A sum of squares for the XY model on a triangular prism

Each site has a spin ½ with Pauli matrices X, Y, Z, and a string is a product of these. Enclose the lowest eigenvalue E₀ of
  (a) H = −X₁X₂ − X₁X₃ − X₁X₄ − X₂X₃ − X₂X₅ − X₃X₆ − X₄X₅ − X₄X₆ − X₅X₆ − Y₁Y₂ − Y₁Y₃ − Y₁Y₄ − Y₂Y₃ − Y₂Y₅ − Y₃Y₆ − Y₄Y₅ − Y₄Y₆ − Y₅Y₆
  (b) H = −2X₁X₂ − 2X₁X₃ − X₁X₄ − 2X₂X₃ − X₂X₅ − X₃X₆ − 2X₄X₅ − 2X₄X₆ − 2X₅X₆ − Y₁Y₂ − Y₁Y₃ − Y₁Y₄ − Y₂Y₃ − Y₂Y₅ − Y₃Y₆ − Y₄Y₅ − Y₄Y₆ − Y₅Y₆

Bounds are rounded outwards (lower ones down, upper ones up). Unless stated otherwise, percentages come from the rounded numbers as printed.

(a) Giving each term its own lowest eigenvalue, E₀ ≥ −18. The aim is to write the energy as a constant plus squares A†A, whose means cannot be negative. H is unchanged by the site permutations (1 5 3 4 2 6) and (1 2)(4 5). Average the ground state over the group that these generate, and write ≃ between operators that then have equal means. Then H ≃ −6X₁X₂ − 3X₁X₄ − 6Y₁Y₂ − 3Y₁Y₄. In A†A, two strings with real coefficients leave a cross term only if they commute, and a relative factor i reverses that. Take
  A₁ = 6 − 3X₄X₆ − 2X₅X₆ − 2Y₃Y₆ − 3Y₄Y₅ − iZ₁Y₃X₄ − iY₁Z₂X₅
    A₁†A₁ = 64 − 36X₄X₆ − 24X₅X₆ − 24Y₃Y₆ − 36Y₄Y₅ + 12X₄X₅ + 12Y₃Y₄Y₅Y₆ + 6Z₁Y₃Z₄Y₅ + 6Y₁Z₂Y₄Z₅ ≃ 64 − 48X₁X₂ − 24Y₁Y₄ − 36Y₁Y₂ + 12Y₁Y₂Y₃Y₄ + 6Z₁Y₂Z₄Y₆ + 6Y₁Z₂Y₄Z₅
  A₂ = 8 − 9X₁X₄ − 2Y₄Y₅ − 3Y₄Y₆ + 2iZ₁Y₂X₄ + 4iZ₁Y₃X₄
    A₂†A₂ = 178 − 144X₁X₄ − 32Y₄Y₅ − 48Y₄Y₆ − 36Y₁Y₂ − 72Y₁Y₃ + 12Y₅Y₆ − 8Z₁Y₂Z₄Y₅ − 16Z₁Y₃Z₄Y₅ − 12Z₁Y₂Z₄Y₆ − 24Z₁Y₃Z₄Y₆ + 16Y₂Y₃ ≃ 178 − 144X₁X₄ − 160Y₁Y₂ − 32Y₁Z₂Y₄Z₅ − 28Z₁Y₂Z₄Y₆
  A₃ = 2 − 6Y₁Y₄ + 2Y₅Y₆ − 3iZ₁X₂Y₄ − 2iZ₁X₃Y₄ + iZ₂Y₃X₅
    A₃†A₃ = 58 − 24Y₁Y₄ + 8Y₅Y₆ − 24Y₁Y₄Y₅Y₆ − 36X₁X₂ − 24X₁X₃ + 4Z₂Y₃Z₅Y₆ + 12X₂X₃ ≃ 58 − 24Y₁Y₄ + 8Y₁Y₂ − 24Y₁Y₂Y₃Y₄ − 48X₁X₂ + 4Y₁Z₂Y₄Z₅
Let W = 4A₁†A₁ + A₂†A₂ + 2A₃†A₃, and compare it with the energy term by term:
operator | coefficient in W | in 48H
X₁X₂ | 4·(−48) + 2·(−48) = −288 | −288
X₁X₄ | −144 | −144
Y₁Y₂ | 4·(−36) − 160 + 2·8 = −288 | −288
Y₁Y₄ | 4·(−24) + 2·(−24) = −144 | −144
Y₁Y₂Y₃Y₄ | 4·12 + 2·(−24) = 0 | 0
Z₁Y₂Z₄Y₆ | 4·6 − 28 = −4 | 0
Y₁Z₂Y₄Z₅ | 4·6 − 32 + 2·4 = 0 | 0
1 | 4·64 + 178 + 2·58 = 550 | 0
So 48H ≃ W − 550 + 4Z₁Y₂Z₄Y₆. As ⟨W⟩ ≥ 0 and no string's mean exceeds 1 in size, E₀ ≥ (−550 − 4)/48 = −277/24 ≥ −11.5417.

For an upper bound, take these blocks side by side (unnormalized, with Z = 1 on ↑):
  |↑↑↑⟩ − 2|↑↑↓⟩ − 2|↑↓↑⟩ + 2|↑↓↓⟩ − 2|↓↑↑⟩ + 2|↓↑↓⟩ + 2|↓↓↑⟩ − |↓↓↓⟩ on sites 1, 2 and 3, with ⟨X₁⟩ = ⟨X₂⟩ = ⟨X₃⟩ = −12/13, ⟨Y₁⟩ = ⟨Y₂⟩ = ⟨Y₃⟩ = 0, ⟨X₁X₂⟩ = ⟨X₁X₃⟩ = ⟨X₂X₃⟩ = 12/13, ⟨Y₁Y₂⟩ = ⟨Y₁Y₃⟩ = ⟨Y₂Y₃⟩ = 4/13
  |↑↑↑⟩ − 2|↑↑↓⟩ − 2|↑↓↑⟩ + 2|↑↓↓⟩ − 2|↓↑↑⟩ + 2|↓↑↓⟩ + 2|↓↓↑⟩ − |↓↓↓⟩ on sites 4, 5 and 6, with ⟨X₄⟩ = ⟨X₅⟩ = ⟨X₆⟩ = −12/13, ⟨Y₄⟩ = ⟨Y₅⟩ = ⟨Y₆⟩ = 0, ⟨X₄X₅⟩ = ⟨X₄X₆⟩ = ⟨X₅X₆⟩ = 12/13, ⟨Y₄Y₅⟩ = ⟨Y₄Y₆⟩ = ⟨Y₅Y₆⟩ = 4/13
A term's mean is the product of its parts' means in the blocks. This gives ⟨H⟩ = −12/13 − 12/13 − (−12/13)·(−12/13) − 12/13 − (−12/13)·(−12/13) − (−12/13)·(−12/13) − 12/13 − 12/13 − 12/13 − 4/13 − 4/13 − 4/13 − 4/13 − 4/13 − 4/13 = −1680/169 ≤ −9.9408.

Hence −11.5417 ≤ E₀ ≤ −9.9408, a gap of 16% of the trial energy's depth below the spectrum's mean (at 0). Numerically (uncertified) E₀ ≈ −11.2111, so the upper bound has 79% of the slack. Of the unrounded lower bound's slack in the ground state, in shares rounded to add up, the squares in turn hold 38%, 15%, 26%, and the leftover terms 21%.

(b) Term by term, E₀ ≥ −24. Average as before. Then H ≃ −12X₁X₂ − 3X₁X₄ − 6Y₁Y₂ − 3Y₁Y₄. Take
  A₁ = 10 − 5X₂X₅ − 4X₃X₆ − 3Y₂Y₃ − 3Y₅Y₆
    A₁² = 159 − 100X₂X₅ − 80X₃X₆ − 60Y₂Y₃ − 60Y₅Y₆ + 40X₂X₃X₅X₆ + 18Y₂Y₃Y₅Y₆ ≃ 159 − 180X₁X₄ − 120Y₁Y₂ + 40X₁X₂X₄X₅ + 18Y₁Y₂Y₄Y₅
  A₂ = Y₁Y₂ − 8Y₁Y₄ − Y₂Y₅ + 2Y₃Y₆ + Y₄Y₅ − 2iX₁Z₂Y₃ + 2iZ₁X₂Y₄ − 8iY₁Z₄X₅
    A₂†A₂ = 143 − 18Y₂Y₄ − 18Y₁Y₅ + 4Y₁Y₂Y₃Y₆ + 18Y₁Y₂Y₄Y₅ − 32Y₁Y₃Y₄Y₆ + 32Z₁Z₂Y₃Y₄ + 32X₁X₂ − 128X₄X₅ − 4Y₂Y₃Y₅Y₆ − 4X₁X₂Y₃Y₅ − 4Z₁Z₂Y₄Y₅ + 16Y₁Y₂Z₄Z₅ + 4Y₃Y₄Y₅Y₆ − 8Y₁Y₂Y₃Y₄ − 32X₁X₂X₄X₅ ≃ 143 − 36Y₁Y₅ − 18Y₁Y₂Y₄Y₅ + 32Z₁Y₂Z₃Y₄ − 96X₁X₂ − 4X₁Y₂X₃Y₄ + 12Y₁Y₂Z₄Z₅ − 32X₁X₂X₄X₅
  A₃ = 10X₁ − 10X₃ − 2iZ₁Y₂ + 2iY₂Z₃ − 2iZ₁Y₄ + iZ₃Y₆
    A₃†A₃ = 213 − 200X₁X₃ − 40Y₁Y₂ − 40Y₁Y₄ − 40Y₂Y₃ − 20Y₃Y₆ − 8Z₁Z₃ + 8Y₂Y₄ − 4Z₁Y₂Z₃Y₆ − 8Z₁Y₂Z₃Y₄ + 4Y₂Y₆ − 4Z₁Z₃Y₄Y₆ ≃ 213 − 200X₁X₂ − 80Y₁Y₂ − 60Y₁Y₄ − 8Z₁Z₂ + 12Y₁Y₅ − 12Z₁Y₂Z₃Y₄ − 4Y₁Y₂Z₄Z₅
Let W = A₁² + A₂†A₂ + 3A₃†A₃:
operator | in W | in 60H
X₁X₂ | −96 + 3·(−200) = −696 | −720
X₁X₄ | −180 | −180
Y₁Y₂ | −120 + 3·(−80) = −360 | −360
Y₁Y₄ | 3·(−60) = −180 | −180
X₁X₂X₄X₅ | 40 − 32 = 8 | 0
Y₁Y₂Y₄Y₅ | 18 − 18 = 0 | 0
Y₁Y₅ | −36 + 3·12 = 0 | 0
Z₁Y₂Z₃Y₄ | 32 + 3·(−12) = −4 | 0
X₁Y₂X₃Y₄ | −4 | 0
Y₁Y₂Z₄Z₅ | 12 + 3·(−4) = 0 | 0
Z₁Z₂ | 3·(−8) = −24 | 0
1 | 159 + 143 + 3·213 = 941 | 0
So 60H ≃ W − 941 − 24X₁X₂ − 8X₁X₂X₄X₅ + 4Z₁Y₂Z₃Y₄ + 4X₁Y₂X₃Y₄ + 24Z₁Z₂. Thus E₀ ≥ (−941 − 24 − 8 − 4 − 4 − 24)/60 = −67/4 = −16.75.

For an upper bound, take these blocks side by side:
  2|↑↑↑⟩ + 3|↑↑↓⟩ + 3|↑↓↑⟩ + 3|↑↓↓⟩ + 3|↓↑↑⟩ + 3|↓↑↓⟩ + 3|↓↓↑⟩ + 2|↓↓↓⟩ on sites 1, 2 and 3, with ⟨X₁⟩ = ⟨X₂⟩ = ⟨X₃⟩ = ⟨X₁X₂⟩ = ⟨X₁X₃⟩ = ⟨X₂X₃⟩ = 30/31, ⟨Y₁⟩ = ⟨Y₂⟩ = ⟨Y₃⟩ = 0, ⟨Y₁Y₂⟩ = ⟨Y₁Y₃⟩ = ⟨Y₂Y₃⟩ = 6/31
  2|↑↑↑⟩ + 3|↑↑↓⟩ + 3|↑↓↑⟩ + 3|↑↓↓⟩ + 3|↓↑↑⟩ + 3|↓↑↓⟩ + 3|↓↓↑⟩ + 2|↓↓↓⟩ on sites 4, 5 and 6, with ⟨X₄⟩ = ⟨X₅⟩ = ⟨X₆⟩ = ⟨X₄X₅⟩ = ⟨X₄X₆⟩ = ⟨X₅X₆⟩ = 30/31, ⟨Y₄⟩ = ⟨Y₅⟩ = ⟨Y₆⟩ = 0, ⟨Y₄Y₅⟩ = ⟨Y₄Y₆⟩ = ⟨Y₅Y₆⟩ = 6/31
This gives ⟨H⟩ = −2·(30/31) − 2·(30/31) − (30/31)·(30/31) − 2·(30/31) − (30/31)·(30/31) − (30/31)·(30/31) − 2·(30/31) − 2·(30/31) − 2·(30/31) − 6/31 − 6/31 − 6/31 − 6/31 − 6/31 − 6/31 ≤ −15.5837.

Hence −16.75 ≤ E₀ ≤ −15.5837, a gap of 7.5% of the trial energy's depth below the spectrum's mean (at 0). Numerically E₀ ≈ −16.0245, so the lower bound has 62% of the slack. The squares hold 9%, 19%, 4%, and the leftover terms 68%.